H₅⁴⁺ as a centred tetrahedron: a lower bound from the local energy of a combination of Slater functions

An electron moves around these fixed nuclei, with positions (x, y, z) in bohr:
  1: charge 1 at (0, 0, 0)
  2: charge 1 at (2.29, 0, 1.62)
  3: charge 1 at (0, 2.29, −1.62)
  4: charge 1 at (0, −2.29, −1.62)
  5: charge 1 at (−2.29, 0, 1.62)
E is the ground-state energy. In atomic units, without the constant repulsion between the nuclei, H = −∇²/2 + V, where V is the sum over the nuclei of −(charge)/(distance from the nucleus). Write Δ for ∇².
A variational calculation with many Gaussians gives E ≈ −1.9349 (computed). The task is to prove a lower bound without a basis set.

Terms that are alike share a coefficient, and are written as sums:
  Σ is over all the nuclei
  Σ_A is over nucleus 1
  Σ_B is over nuclei 2, 3, 4 and 5
  Σ_K is over the pairs (1, 2), (1, 3), (1, 4) and (1, 5), 2.8 apart
Inside a sum, a is the electron's distance from the first nucleus and b from the second. So |∇a| = 1 and Δa = 2/a, and c = ∇a·∇b is the cosine of the angle between the directions to the two nuclei. Also r² = x² + y² + z².

For a positive function P, which may have cusps but no kink across a surface, the local energy of φ = P is
  W = Hφ/φ = V − ΔP/(2P).
For any state ψ, integration by parts gives ⟨ψ|H − W|ψ⟩ = ∫|∇ψ − ψ∇φ/φ|²/2 ≥ 0, so E ≥ inf W (Barta's inequality). If P is a linear combination of fixed functions, W ≥ a given bound is one linear constraint on the coefficients for each point, so the best bound comes from linear programs, and needs no integrals. Only a few constraints are active. Adding a multiple of f to P changes W at the rate ((V − W)f − Δf/2)/P. The sum of these rates, weighted by the active constraints' Lagrange multipliers, is the rate at which the best bound starts to change, so it gives the coefficient's sign. The exception is an f that outgrows P far away, as a negative coefficient would then make P negative. Limits are for ε → 0⁺. Where W diverges, the constraint is that its leading coefficient is not negative, and the rates are those of that coefficient. The rates use the printed coefficients. Multipliers and optimized values are only computed. The multipliers add up to 1, apart from those where W diverges, and negligible ones are left out. “Proved” means that P > 0 and W ≥ the bound were verified for all configurations by interval arithmetic on boxes, with 1/r as a coordinate far away, and with each pole bounded through its coefficient. Proved bounds are rounded down, and the gaps and their percentages come from the bounds and E as printed.

Far away, W tends to −k²/2 if P falls off as exp(−kr), so the bound can only approach E if k ≤ √(−2E) ≈ 1.97. Start with equal orbitals on all the nuclei, P = Σ(exp(−1.7a)). At a nucleus, W has a pole with coefficient 1.7/P minus the charge. For one nucleus of each kind:
  nucleus 1: P ≈ 1.034, coefficient 0.644
  nucleus 2: P ≈ 1.010, coefficient 0.683
No pole is negative, and E ≥ −2.55 is proved, which leaves a gap of 0.62 to the computed E. W is lowest at (1.1, 0, 0.8), 1.4 from nuclei 1 and 2, which is constraint (1).

Each new term comes from a scan of simple ones, with exponents and constants sized from the variational calculation. Every candidate in turn is added, with all the coefficients roughly optimized, and is set aside if that fails or makes them very large. One of the rest is picked by how close its bound comes to the computed E, with a penalty for a long formula. The other candidates shown are sampled afterwards, favouring those that gain, but leaving out any that beat it or nearly tie. Pairs of the candidates shown are tried too, though some may be skipped. A pair is kept only if it looks clearly better than those tried that include the term picked and have no tiny coefficient. The search also tries dropping a term that it added earlier. These tries are reported only when they are adopted.

Round 1. About 50 candidates are tried for a term βf, including these:
  f = exp(−1.7√(5 + r²)), Δf = (2.89r²/(5 + r²) + 1.7r²/((5 + r²)√(5 + r²)) − 5.1/√(5 + r²)) exp(−1.7√(5 + r²)).
  f = Σ_K(ab exp(−1.5a − 1.5b)), Δf = Σ_K((2a/b + 2b/a − 6a − 6b + 2c + 4.5ab − 3ac − 3bc + 4.5abc) exp(−1.5a − 1.5b)).
  f = Σ_A(a² exp(−1.7a)), Δf = Σ_A((6 − 10.2a + 2.89a²) exp(−1.7a)). It outgrows P far away, so β ≥ 0.
  f = Σ_K(exp(−1.7b)/(1 + a)), Δf = Σ_K((−3.4/(b(1 + a)) + 2.89/(1 + a) − 2/(a(1 + a)²) + 3.4c/(1 + a)² + 2/(1 + a)³) exp(−1.7b)).
  f = Σ_K(b exp(−1.7a)), Δf = Σ_K((2/b − 3.4b/a + 2.89b − 3.4c) exp(−1.7a)). It outgrows P far away, so β ≥ 0.
  f = Σ_B(a² exp(−1.7a)), Δf = Σ_B((6 − 10.2a + 2.89a²) exp(−1.7a)). It outgrows P far away, so β ≥ 0.
  f = Σ_K(exp(−0.85a − 0.85b)), Δf = Σ_K((−1.7/a − 1.7/b + 1.445(1 + c)) exp(−0.85a − 0.85b)).
With all the coefficients optimized again:
  f | rate at (1) | best β | bound
  exp(−1.7√(5 + r²)) | 0.046 | 27 | −2.21
  Σ_K(ab exp(−1.5a − 1.5b)) | 0.28 | 1.1 | −2.44
  Σ_A(a² exp(−1.7a)) | 0.90 | 0.43 | −2.27
  Σ_K(exp(−1.7b)/(1 + a)) | 0.14 | 0.16 | −2.52
  Σ_K(b exp(−1.7a)) | 0.44 | 0.091 | −2.53
  Σ_B(a² exp(−1.7a)) | 0.86 | 0.59 | −2.37
  Σ_K(exp(−0.85a − 0.85b)) | 0.69 | 11 | −2.10
Keep Σ_K(exp(−0.85a − 0.85b)), so that P = Σ(exp(−1.7a)) + β Σ_K(exp(−0.85a − 0.85b)).
With β = 11, E ≥ −2.101 is proved, which leaves a gap of 0.17.

Round 2. About 45 candidates are tried for a term γf, including these:
  f = Σ_K(exp(−0.85a − 1.7b)), Δf = Σ_K((−1.7/a − 3.4/b + 0.7225(5 + 4c)) exp(−0.85a − 1.7b)).
  f = Σ_K((a² − b²) exp(−3a)), Δf = Σ_K((−18a + 6b²/a + 9a² − 9b² + 12bc) exp(−3a)).
  f = Σ_A(a² exp(−1.7a)). It outgrows P far away, so γ ≥ 0.
  f = Σ_B(exp(−1.7a)), Δf = Σ_B((2.89 − 3.4/a) exp(−1.7a)).
With all the coefficients optimized again:
  f | best γ | bound
  Σ_K(exp(−0.85a − 1.7b)) | −6.5 | −2.052
  Σ_K((a² − b²) exp(−3a)) | −0.0061 | −2.096
  Σ_A(a² exp(−1.7a)) | 0.12 | −2.091
  Σ_B(exp(−1.7a)) | −0.59 | −2.087
Keep Σ_K(exp(−0.85a − 1.7b)), so that P = Σ(exp(−1.7a)) + β Σ_K(exp(−0.85a − 0.85b)) + γ Σ_K(exp(−0.85a − 1.7b)).
With γ = −6.5 and β = 10, E ≥ −2.054 is proved, which leaves a gap of 0.12.
At the optimum, the active constraints are:
  (1) (0, 1.6, 1.1), 1.9 from nucleus 1: multiplier 0.96
  (2) (0, 2.1, −1.5), 0.22 from nucleus 3: multiplier 0.04

Round 3. So far k = 1.7. Try other values in P = Σ(exp(−ka)) + β Σ_K(exp(−0.5ka − 0.5kb)) + γ Σ_K(exp(−0.5ka − kb)), optimizing the coefficients for each:
  k = 1.4: −2.074
  k = 1.5: −2.047
  k = 1.7: −2.052
  k = 1.8: −2.136
  k = 1.9: −2.254
Keep k = 1.5, so that P = Σ(exp(−1.5a)) + β Σ_K(exp(−0.75a − 0.75b)) + γ Σ_K(exp(−0.75a − 1.5b)).
With γ = −2.5 and β = 3, E ≥ −2.05 is proved, which leaves a gap of 0.12.

Round 4. About 45 candidates are tried for a term δf, including these:
  f = Σ_B(exp(−3a)), Δf = Σ_B((9 − 6/a) exp(−3a)).
  f = Σ_K(exp(−0.3a − 1.2b)), Δf = Σ_K((−0.6/a − 2.4/b + 0.09(17 + 8c)) exp(−0.3a − 1.2b)).
  f = Σ_K(exp(−1.5b)/(1 + a)), Δf = Σ_K((−3/(b(1 + a)) + 2.25/(1 + a) − 2/(a(1 + a)²) + 3c/(1 + a)² + 2/(1 + a)³) exp(−1.5b)).
  f = Σ_B(exp(−1.5a)), Δf = Σ_B((2.25 − 3/a) exp(−1.5a)).
With all the coefficients optimized again:
  f | best δ | bound
  Σ_B(exp(−3a)) | −0.10 | −2.045
  Σ_K(exp(−0.3a − 1.2b)) | −2.0 | −1.994
  Σ_K(exp(−1.5b)/(1 + a)) | −3.5 | −2.020
  Σ_B(exp(−1.5a)) | −0.61 | −2.025
Keep Σ_K(exp(−0.3a − 1.2b)), so that P = Σ(exp(−1.5a)) + β Σ_K(exp(−0.75a − 0.75b)) + γ Σ_K(exp(−0.75a − 1.5b)) + δ Σ_K(exp(−0.3a − 1.2b)).
With δ = −2, γ = 0.4 and β = 4.2, E ≥ −1.995 is proved, which leaves a gap of 0.060.
At the optimum, the active constraints are:
  (1) (0.7, 0, −0.5), 0.86 from nucleus 1: multiplier 0.83
  (2) (0.01, 1.58, −1.95), 0.78 from nucleus 3: multiplier 0.17

Round 5. The term Σ_K(exp(−0.75a − 1.5b)) now adds little, as the others alone can reach −1.996.
Drop it, so that P = Σ(exp(−1.5a)) + β Σ_K(exp(−0.75a − 0.75b)) + δ Σ_K(exp(−0.3a − 1.2b)).
With δ = −1.8 and β = 4, E ≥ −1.997 is proved, which leaves a gap of 0.062.
At the optimum, the active constraints are:
  (1) (0.7, 0, −0.5), 0.86 from nucleus 1: multiplier 0.88
  (2) (0, 1.72, −1.55), 0.57 from nucleus 3: multiplier 0.12

Round 6. About 45 candidates are tried for a term γf, including these:
  f = Σ_A(exp(−1.5a)/(3 + a)), Δf = Σ_A((−3/(a(3 + a)) + 2.25/(3 + a) − 2/(a(3 + a)²) + 3/(3 + a)² + 2/(3 + a)³) exp(−1.5a)).
  f = exp(−1.5√(2 + r²)), Δf = (2.25r²/(2 + r²) + 1.5r²/((2 + r²)√(2 + r²)) − 4.5/√(2 + r²)) exp(−1.5√(2 + r²)).
  f = Σ_K((a − b)² exp(−0.75a − 0.75b)), Δf = Σ_K((4(a − b)/a − 1.5(a − b)²/a − 4(a − b)/b − 1.5(a − b)²/b + 4(1 − c) + 1.125(1 + c)(a − b)²) exp(−0.75a − 0.75b)).
  f = r² exp(−1.5√(2 + r²)), Δf = (6 + 2.25r⁴/(2 + r²) + 1.5r⁴/((2 + r²)√(2 + r²)) − 10.5r²/√(2 + r²)) exp(−1.5√(2 + r²)). It outgrows P far away, so γ ≥ 0.
  f = Σ_K((a − b) exp(−1.5a)), Δf = Σ_K((2/a − 2/b − 6 + 3b/a + 2.25a − 2.25b + 3c) exp(−1.5a)).
With all the coefficients optimized again:
  f | rates at (1), (2) | weighted sum | best γ | bound
  Σ_A(exp(−1.5a)/(3 + a)) | −0.0068, −0.017 | −0.0080 | −0.74 | −1.990
  exp(−1.5√(2 + r²)) | 0.026, −0.034 | 0.019 | 1.1 | −1.981
  Σ_K((a − b)² exp(−0.75a − 0.75b)) | 0.17, 0.40 | 0.20 | 0.18 | −1.985
  r² exp(−1.5√(2 + r²)) | −0.10, −0.092 | −0.099 | no gain (meaning under about 1% of what is left to gain)
  Σ_K((a − b) exp(−1.5a)) | 0.24, 0.56 | 0.28 | 0.022 | −1.991
Keep exp(−1.5√(2 + r²)), so that P = Σ(exp(−1.5a)) + β Σ_K(exp(−0.75a − 0.75b)) + δ Σ_K(exp(−0.3a − 1.2b)) + γ exp(−1.5√(2 + r²)).
With γ = 1, δ = −1.43 and β = 3.18, E ≥ −1.982 is proved, which leaves a gap of 0.047.
At the optimum, the active constraints are:
  (1) (1.1, 0, −0.8), 1.4 from nucleus 1: multiplier 0.41
  (2) (0.38, 0, −0.27), 0.47 from nucleus 1: multiplier 0.33
  (3) (0, 1.37, −1.76), 0.93 from nucleus 3: multiplier 0.26

Round 7. About 45 candidates are tried for a term ηf, including these:
  f = Σ_A(a exp(−3a)), Δf = Σ_A((2/a − 12 + 9a) exp(−3a)).
  f = Σ_K(b exp(−1.5a)), Δf = Σ_K((2/b − 3b/a + 2.25b − 3c) exp(−1.5a)). It outgrows P far away, so η ≥ 0.
  f = Σ_A(exp(−1.5a)), Δf = Σ_A((2.25 − 3/a) exp(−1.5a)).
  f = Σ_K((b − a) exp(−1.5b)), Δf = Σ_K((−2/a + 2/b − 6 + 3a/b − 2.25a + 2.25b + 3c) exp(−1.5b)).
  f = Σ_B(a² exp(−3a)), Δf = Σ_B((6 − 18a + 9a²) exp(−3a)).
  f = Σ_B(exp(−1.5a)).
With all the coefficients optimized again:
  f | rates at (1), (2), (3) | weighted sum | best η | bound
  Σ_A(a exp(−3a)) | −0.027, 0.16, −0.015 | 0.038 | 0.047 | −1.980
  Σ_K(b exp(−1.5a)) | −0.17, 1.6, −0.71 | 0.27 | 0.41 | −1.957
  Σ_A(exp(−1.5a)) | −0.028, 0.16, −0.059 | 0.026 | 2.7 | −1.963
  Σ_K((b − a) exp(−1.5b)) | 0.056, −0.063, 0.74 | 0.19 | 0.11 | −1.961
  Σ_B(a² exp(−3a)) | −0.019, −0.015, 0.17 | 0.031 | 0.24 | −1.977
  Σ_B(exp(−1.5a)) | −0.061, −0.083, 0.10 | −0.026 | −0.73 | −1.963
Keep Σ_K(b exp(−1.5a)), so that P = Σ(exp(−1.5a)) + β Σ_K(exp(−0.75a − 0.75b)) + δ Σ_K(exp(−0.3a − 1.2b)) + γ exp(−1.5√(2 + r²)) + η Σ_K(b exp(−1.5a)).
With η = 0.4, γ = 11, δ = 0.2 and β = 6.6, E ≥ −1.958 is proved, which leaves a gap of 0.023.

So far, P = Σ(exp(−1.5a)) + 6.6 Σ_K(exp(−0.75a − 0.75b)) + 0.2 Σ_K(exp(−0.3a − 1.2b)) + 11 exp(−1.5√(2 + r²)) + 0.4 Σ_K(b exp(−1.5a))
gives E ≥ −1.958. The gap is 1.2% of the binding energy, −E.

The search went further. Those steps are left out, as each gained little or was not proved, but they did lead to a better bound. The best one proved is E ≥ −1.9518, which leaves a gap of 0.017, and comes from
  P = Σ(exp(−1.5a)) + 14.6 Σ_K(exp(−0.75a − 0.75b)) + 15 exp(−1.5√(2 + r²)) + 1.89 Σ_K(b exp(−1.5a)) − 26 Σ_A(exp(−1.5a)/(3 + a)) + 8 Σ_K(exp(−1.5b)/(3 + a)).